Uncertainty principles compared for a quadratic potential with a 1/r⁶ core in five dimensions

(a) A particle in five dimensions has H = −∇² + V with V = 2r² + 1/(2r⁶) (ħ²/2m = 1). E₀ is its lowest energy with angular momentum ℓ = 2. Find which inequalities for the kinetic energy T bound E₀, and how well.
(b) As in (a), with V = 4r² + 1/(2r⁶).
(c) As in (a), with V = 9r² + 1/(2r⁶).

Bounds are rounded outwards (lower ones down, upper ones up). Gaps and percentages come from the rounded numbers as printed.

(a) Writing ψ = r²Yf(r), with Y a spherical harmonic, makes f a radial function in 9 dimensions, with ∇²f = f″ + 8f′/r and weight r⁸.

The radial field r^q has divergence (q + 8)r^(q − 1), so Cauchy–Schwarz gives 4T⟨r^(2q)⟩ ≥ (q + 8)²⟨r^(q − 1)⟩². The power means ⟨r^k⟩^(1/k) grow with k.

Hardy, q = −1. T ≥ (49/4)⟨1/r²⟩, so H ≥ U = 2r² + 49/(4r²) + 1/(2r⁶), and
  r⁶(U − 79/8) = 2r⁸ − 79r⁶/8 + 49r⁴/4 + 1/2 = 2r⁴(r² − 79/32)² + 31r⁴/512 + 1/2 ≥ 0
gives E₀ ≥ 79/8 = 9.875.

Coulomb, q = 0. With s = 1/⟨1/r⟩, T ≥ 16/s², while ⟨r²⟩ ≥ s² and ⟨1/r⁶⟩ ≥ 1/s⁶. So ⟨H⟩ ≥ F = 2s² + 16/s² + 1/(2s⁶), and
  s⁶(F − 45/4) = 2s⁸ − 45s⁶/4 + 16s⁴ + 1/2 = 2s⁴(s² − 45/16)² + 23s⁴/128 + 1/2 ≥ 0
gives E₀ ≥ 45/4 = 11.25.

Heisenberg, q = 1. With s = √⟨r²⟩, T ≥ 81/(4s²), while ⟨r²⟩ = s² and ⟨1/r⁶⟩ ≥ 1/s⁶. So ⟨H⟩ ≥ F = 2s² + 81/(4s²) + 1/(2s⁶), and
  s⁶(F − 38/3) = 2s⁸ − 38s⁶/3 + 81s⁴/4 + 1/2 = 2s⁴(s² − 19/6)² + 7s⁴/36 + 1/2 ≥ 0
gives E₀ ≥ 38/3 > 12.666.

Upper bound. The mean energy of any trial state is at least E₀. Take f = φ = r^(3/8) e^(−3r²/4), so that f′/φ = 3/(8r) − 3r/2. Averaging over the normalized φ², ⟨rⁿ⁺²⟩/⟨rⁿ⟩ = (4n + 39)/12, so ⟨1/r⁶⟩ = 576/3565, ⟨1/r²⟩ = 12/31 and ⟨r²⟩ = 13/4. Then
  kinetic = ⟨9r²/4 − 9/8 + 9/(64r²)⟩ = 117/16 − 9/8 + 27/496 = 387/62
  potential = ⟨2r² + 1/(2r⁶)⟩ = 13/2 + 288/3565 = 46921/7130
and E₀ ≤ 387/62 + 46921/7130 = 45713/3565 < 12.823.

So 12.666 ≤ E₀ ≤ 12.823, a gap of 1.5% of the height above the bottom of the well (10.3). Numerically (uncertified) E₀ ≈ 12.8166. On the same scale the lower bounds 9.875, 11.250 and 12.666 miss it by 29%, 15% and 1.5%, and the upper by 0.062%.

(b) Hardy, q = −1. T ≥ (49/4)⟨1/r²⟩, so H ≥ U = 4r² + 49/(4r²) + 1/(2r⁶), and
  r⁶(U − 14) = 4r⁸ − 14r⁶ + 49r⁴/4 + 1/2 = 4r⁴(r² − 7/4)² + 1/2 ≥ 0
gives E₀ ≥ 14.

Coulomb, q = 0. With s = 1/⟨1/r⟩, T ≥ 16/s², while ⟨r²⟩ ≥ s² and ⟨1/r⁶⟩ ≥ 1/s⁶. So ⟨H⟩ ≥ F = 4s² + 16/s² + 1/(2s⁶), and
  s⁶(F − 16) = 4s⁸ − 16s⁶ + 16s⁴ + 1/2 = 4s⁴(s² − 2)² + 1/2 ≥ 0
gives E₀ ≥ 16.

Heisenberg, q = 1. With s = √⟨r²⟩, T ≥ 81/(4s²), while ⟨r²⟩ = s² and ⟨1/r⁶⟩ ≥ 1/s⁶. So ⟨H⟩ ≥ F = 4s² + 81/(4s²) + 1/(2s⁶), and
  s⁶(F − 18) = 4s⁸ − 18s⁶ + 81s⁴/4 + 1/2 = 4s⁴(s² − 9/4)² + 1/2 ≥ 0
gives E₀ ≥ 18.

Upper bound. Take f = φ = r^(5/8) e^(−9r²/8), so that f′/φ = 5/(8r) − 9r/4. Averaging over the normalized φ², ⟨rⁿ⁺²⟩/⟨rⁿ⟩ = (4n + 41)/18, so ⟨1/r⁶⟩ = 1944/4675, ⟨1/r²⟩ = 6/11 and ⟨r²⟩ = 41/18. Then
  kinetic = ⟨81r²/16 − 45/16 + 25/(64r²)⟩ = 369/32 − 45/16 + 75/352 = 393/44
  potential = ⟨4r² + 1/(2r⁶)⟩ = 82/9 + 972/4675 = 392098/42075
and E₀ ≤ 393/44 + 392098/42075 < 18.251.

So 18.000 ≤ E₀ ≤ 18.251, a gap of 1.8% of the height above the bottom of the well (14.1). Numerically (uncertified) E₀ ≈ 18.2291. On the same scale the lower bounds 14.000, 16.000 and 18.000 miss it by 30%, 16% and 1.6%, and the upper by 0.16%.

(c) Hardy, q = −1. T ≥ (49/4)⟨1/r²⟩, so H ≥ U = 9r² + 49/(4r²) + 1/(2r⁶), and
  r⁶(U − 21) = 9r⁸ − 21r⁶ + 49r⁴/4 + 1/2 = 9r⁴(r² − 7/6)² + 1/2 ≥ 0
gives E₀ ≥ 21.

Coulomb, q = 0. With s = 1/⟨1/r⟩, T ≥ 16/s², while ⟨r²⟩ ≥ s² and ⟨1/r⁶⟩ ≥ 1/s⁶. So ⟨H⟩ ≥ F = 9s² + 16/s² + 1/(2s⁶), and
  s⁶(F − 24) = 9s⁸ − 24s⁶ + 16s⁴ + 1/2 = 9s⁴(s² − 4/3)² + 1/2 ≥ 0
gives E₀ ≥ 24.

Heisenberg, q = 1. With s = √⟨r²⟩, T ≥ 81/(4s²), while ⟨r²⟩ = s² and ⟨1/r⁶⟩ ≥ 1/s⁶. So ⟨H⟩ ≥ F = 9s² + 81/(4s²) + 1/(2s⁶), and
  s⁶(F − 27) = 9s⁸ − 27s⁶ + 81s⁴/4 + 1/2 = 9s⁴(s² − 3/2)² + 1/2 ≥ 0
gives E₀ ≥ 27.

Upper bound. Take f = φ = r e^(−7r²/4), so that f′/φ = 1/r − 7r/2. Averaging over the normalized φ², ⟨rⁿ⁺²⟩/⟨rⁿ⟩ = (n + 11)/7, so ⟨1/r⁶⟩ = 49/45, ⟨1/r²⟩ = 7/9 and ⟨r²⟩ = 11/7. Then
  kinetic = ⟨49r²/4 − 7 + 1/r²⟩ = 77/4 − 7 + 7/9 = 469/36
  potential = ⟨9r² + 1/(2r⁶)⟩ = 99/7 + 49/90 = 9253/630
and E₀ ≤ 469/36 + 9253/630 = 34921/1260 < 27.716.

So 27.000 ≤ E₀ ≤ 27.716, a gap of 3.6% of the height above the bottom of the well (20.0). Numerically (uncertified) E₀ ≈ 27.6673. On the same scale the lower bounds 21.000, 24.000 and 27.000 miss it by 33%, 18% and 3.3%, and the upper by 0.24%.